Degenerate orbitals and ferromagnetism on a graph of ten sites and 17 bonds

N electrons have the one-particle Hamiltonian T for each spin, and a repulsion U > 0 on every site. Find the lowest eigenvalue E₀ and all ground states for
  (a) T = (2c₁†c₂ + 2c₁†c₃ + 2c₂†c₄ + c₂†c₅ − c₃†c₄ + c₃†c₆ + c₃†c₇ + 2c₄†c₅ − c₄†c₆ − c₄†c₇ + c₅†c₈ + c₆†c₇ + c₆†c₉ + 2c₇†c₈ + 2c₇†c₁₀ + c₈†c₁₀ + c₉†c₁₀ + h.c.) + 3c₂†c₂ + 3c₃†c₃ + 3c₄†c₄ + 3c₇†c₇; N = 2
  (b) T = (2c₁†c₂ + c₁†c₃ + 2c₂†c₄ + c₂†c₅ + c₃†c₄ + c₃†c₆ + c₃†c₇ + 2c₄†c₅ + c₄†c₆ + c₄†c₇ + 2c₅†c₈ + c₆†c₇ + c₆†c₉ + 2c₇†c₈ + c₇†c₁₀ + 2c₈†c₁₀ + c₉†c₁₀ + h.c.) + 3c₁†c₁ + 3c₄†c₄ + 3c₅†c₅ + 3c₈†c₈; N = 2
  (c) T = (−c₁†c₂ − c₁†c₃ + c₂†c₄ − c₂†c₅ + c₃†c₄ + c₃†c₆ + c₃†c₇ − c₄†c₅ + c₄†c₆ + c₄†c₇ − c₅†c₈ + c₆†c₇ − c₆†c₉ + c₇†c₈ + c₇†c₁₀ + c₈†c₁₀ + c₉†c₁₀ + h.c.); N = 2
  (d) T = (c₁†c₂ + c₁†c₃ + c₂†c₄ + 2c₂†c₅ + c₃†c₄ + c₃†c₆ + 2c₃†c₇ + 2c₄†c₅ + c₄†c₆ + 2c₄†c₇ + 2c₅†c₈ + 2c₆†c₇ + c₆†c₉ + 2c₇†c₈ + 2c₇†c₁₀ + c₈†c₁₀ + 2c₉†c₁₀ + h.c.) + 3c₅†c₅ + 6c₇†c₇ + 3c₈†c₈ + 3c₁₀†c₁₀; N = 2

(a) With b = c₁ + 2c₂, c₁ + 2c₃, c₂ + 2c₄ + c₅, c₃ − c₄ + c₆ + c₇, c₅ + c₈, c₆ + c₉, 2c₇ + c₈ + c₁₀, c₉ + c₁₀, Σ b†b has T's hoppings and the diagonal (2, 5, 5, 5, 2, 2, 5, 2, 2, 2). So T = Σ b†b − 2Σ c†c, and as the squares and the repulsion are nonnegative, E₀ ≥ −2N = −4. Equality requires that no site is doubly occupied, and that all electrons are in orbitals that every b annihilates. These are spanned by
  φ₁ = (−8, 4, 4, 1, −6, 0, −3, 6, 0, 0)
  φ₂ = (4, −2, −2, 1, 0, 6, −3, 0, −6, 6)
Filling each with spin up reaches the bound. Sites 8 and 10 belong to one orbital each, so in a ground state each orbital has just one electron. Where two orbitals overlap, avoiding double occupancy then makes their spins symmetric (Mielke and Tasaki). Some of the overlaps link φ₁ and φ₂ at site 1, so the ground states are one multiplet of spin 1, at E₀ = −4.

(b) With b = 2c₁ + c₂, c₁ + c₃, c₂ + 2c₄ + c₅, c₃ + c₄ + c₆ + c₇, 2c₅ + c₈, c₆ + c₉, c₇ + 2c₈ + c₁₀, c₉ + c₁₀, Σ b†b has T's hoppings and the diagonal (5, 2, 2, 5, 5, 2, 2, 5, 2, 2). So T = Σ b†b − 2Σ c†c, and E₀ ≥ −2N = −4. The null orbitals are
  φ₁ = (1, −2, −1, 1, 0, 0, 0, 0, 0, 0)
  φ₂ = (0, 0, 0, 0, 0, 1, −1, 0, −1, 1)
Sites 4 and 10 belong to one orbital each. No two orbitals overlap. That leaves free spins 1/2 and 1/2, or 4 ground states, at E₀ = −4.

(c) With b = c₁ − c₂, c₁ − c₃, c₂ + c₄ − c₅, c₃ + c₄ + c₆ + c₇, c₅ − c₈, c₆ − c₉, c₇ + c₈ + c₁₀, c₉ + c₁₀, Σ b†b has T's hoppings and the diagonal (2, 2, 2, 2, 2, 2, 2, 2, 2, 2). So T = Σ b†b − 2Σ c†c, and E₀ ≥ −2N = −4. The null orbitals are
  φ₁ = (−1, −1, −1, 1, 0, 0, 0, 0, 0, 0)
  φ₂ = (1, 1, 1, 0, 1, 0, −1, 1, 0, 0)
Sites 4 and 8 belong to one orbital each. Some of the overlaps link φ₁ and φ₂ at site 1, so the ground states are one multiplet of spin 1, at E₀ = −4.

(d) With b = c₁ + c₂, c₁ + c₃, c₂ + c₄ + 2c₅, c₃ + c₄ + c₆ + 2c₇, c₅ + 2c₈, c₆ + c₉, 2c₇ + c₈ + c₁₀, c₉ + 2c₁₀, Σ b†b has T's hoppings and the diagonal (2, 2, 2, 2, 5, 2, 8, 5, 2, 5). So T = Σ b†b − 2Σ c†c, and E₀ ≥ −2N = −4. The null orbitals are
  φ₁ = (1, −1, −1, 1, 0, 0, 0, 0, 0, 0)
  φ₂ = (4, −4, −4, 0, 2, 6, −1, −1, −6, 3)
Sites 4 and 10 belong to one orbital each. Some of the overlaps link φ₁ and φ₂ at site 1, so the ground states are one multiplet of spin 1, at E₀ = −4.